15 pairs in 30 evenly spaced levels, with a coupling of finite range in energy

A grain has 30 twofold levels at ε₁, …, ε₃₀ = 0, 1, …, 29. With b_i† creating a pair in level i and n_i = b_i†b_i = 0 or 1, H = Σ 2ε_i n_i − Σ G_ij b_i†b_j, where G_ij = 0.6 for |i − j| ≤ 2 and 0 beyond. Bound the lowest energy E of 30 electrons that are all paired (1.6×10⁸ states).

After allowing for any numerical error, bounds are rounded outwards (lower ones down, upper ones up). Gaps come from the printed numbers.

The best single filling of 15 levels gives E ≤ 210 − 9 = 201. Second-order perturbation theory lowers that by 0.6²/2 + 0.6²/4 + 0.6²/4 ≈ 0.360, to 200.640, which the bounds below show to be over E. ⟨H⟩ is linear in the positive matrix P_ij = ⟨b_i†b_j⟩ of trace 15, and a single pair's energies are ≥ −0.92, 1.36, 3.38, 5.39, …, so E ≥ 15·(−0.92) = −13.80. Yang's cap of 15·16/30 = 8 on P's eigenvalues gives E ≥ 8·(−0.92) + 7·1.36 ≥ 2.16.

Projected BCS gives E ≤ 200.542, a gain of 0.458 on the single filling, and gaps are shares of that. Minimizing ⟨H⟩ under more and more conditions that every state obeys (⪰ 0 marks a Gram matrix) gives lower bounds:
(1) P ⪰ 0, ⟨n_i⟩ ≤ 1 and Σ⟨n_i⟩ = 15 (465 moments, 0.3 s): E ≥ 168.064, gap 7091%. This optimum has |P(1,2)| = 1.00, above √((1 − ⟨n₁⟩)(1 − ⟨n₂⟩)) = √((1 − 1.00)(1 − 1.00)), which (2) forbids.
(2) Holes, ⟨b_i b_j†⟩ ⪰ 0 (465 moments, 0.3 s): E ≥ 200.468, gap 16%.
(3) Positive density matrices for all 435 sets of two levels (900 moments, 2 s): E ≥ 200.468, no gain to these digits.
(4) ⟨n_i n_j⟩ ⪰ 0 and Σ_j ⟨n_i n_j⟩ = 15⟨n_i⟩ (900 moments, 1 s): E ≥ 200.514, gap 6.1%. This optimum violates (5), with the eigenvalue −0.0051 at k = 15.
(5) The 60 matrices ⟨m b_i†b_j + (1 − m) b_j b_i†⟩ ⪰ 0, with m = n_k or 1 − n_k and i, j ≠ k (900 moments, 5 s): E ≥ 200.518, gap 5.2%.
At (5), dropping (2) gives 200.518, (3) gives 200.468 and (4) gives 200.518.

Some of the moments at some of these optima (uncertified), beside the trial states':
optimum | (1) | (2) | (4) | (5) | projected BCS
⟨n₁⟩ | 1.00 | 1.00 | 1.00 | 1.00 | 1.00
⟨n₁₂⟩ | 1.00 | 1.00 | 1.00 | 1.00 | 1.00
⟨n₁₃⟩ | 1.00 | 0.99 | 1.00 | 1.00 | 1.00
⟨n₁₄⟩ | 1.00 | 0.94 | 0.96 | 0.96 | 0.96
⟨n₁₅⟩ | 0.86 | 0.81 | 0.85 | 0.84 | 0.84
⟨n₁₆⟩ | 0.12 | 0.19 | 0.15 | 0.16 | 0.16
⟨n₁₇⟩ | 0.02 | 0.06 | 0.04 | 0.04 | 0.04
⟨n₁₈⟩ | 0.002 | 0.01 | 0.004 | 0.005 | 0.004
⟨n₁₉⟩ | 0.0001 | 0.0007 | 0.0004 | 0.0005 | 0.0004
P(15,1) | 0.93 | 0.00 | 0.00 | 0.00 | 0.00
P(15,14) | 0.93 | 0.10 | 0.07 | 0.08 | 0.07
P(15,16) | 0.32 | 0.36 | 0.30 | 0.31 | 0.32
P(15,17) | 0.13 | 0.21 | 0.19 | 0.18 | 0.16
P's top eigenvalue | 15.00 | 1.22 | 1.15 | 1.15 | 1.15

So E is 200.518 to 200.542, with the lower bound from step (5), whose own certificate isn't printed. Other sectors are bounded by separate runs of step (5) and of the trial states. With levels 15 and 16 blocked by single electrons (energy 14 + 15) and 14 pairs in the rest, the total is 202.599 to 202.601. Breaking that pair changes the energy by 2.057 to 2.083, against 1 without interaction. With levels 14 and 16 blocked by single electrons (energy 13 + 15) and 14 pairs in the rest, the total is 203.508 to 203.509. Breaking that pair changes the energy by 2.966 to 2.991, against 2 without interaction.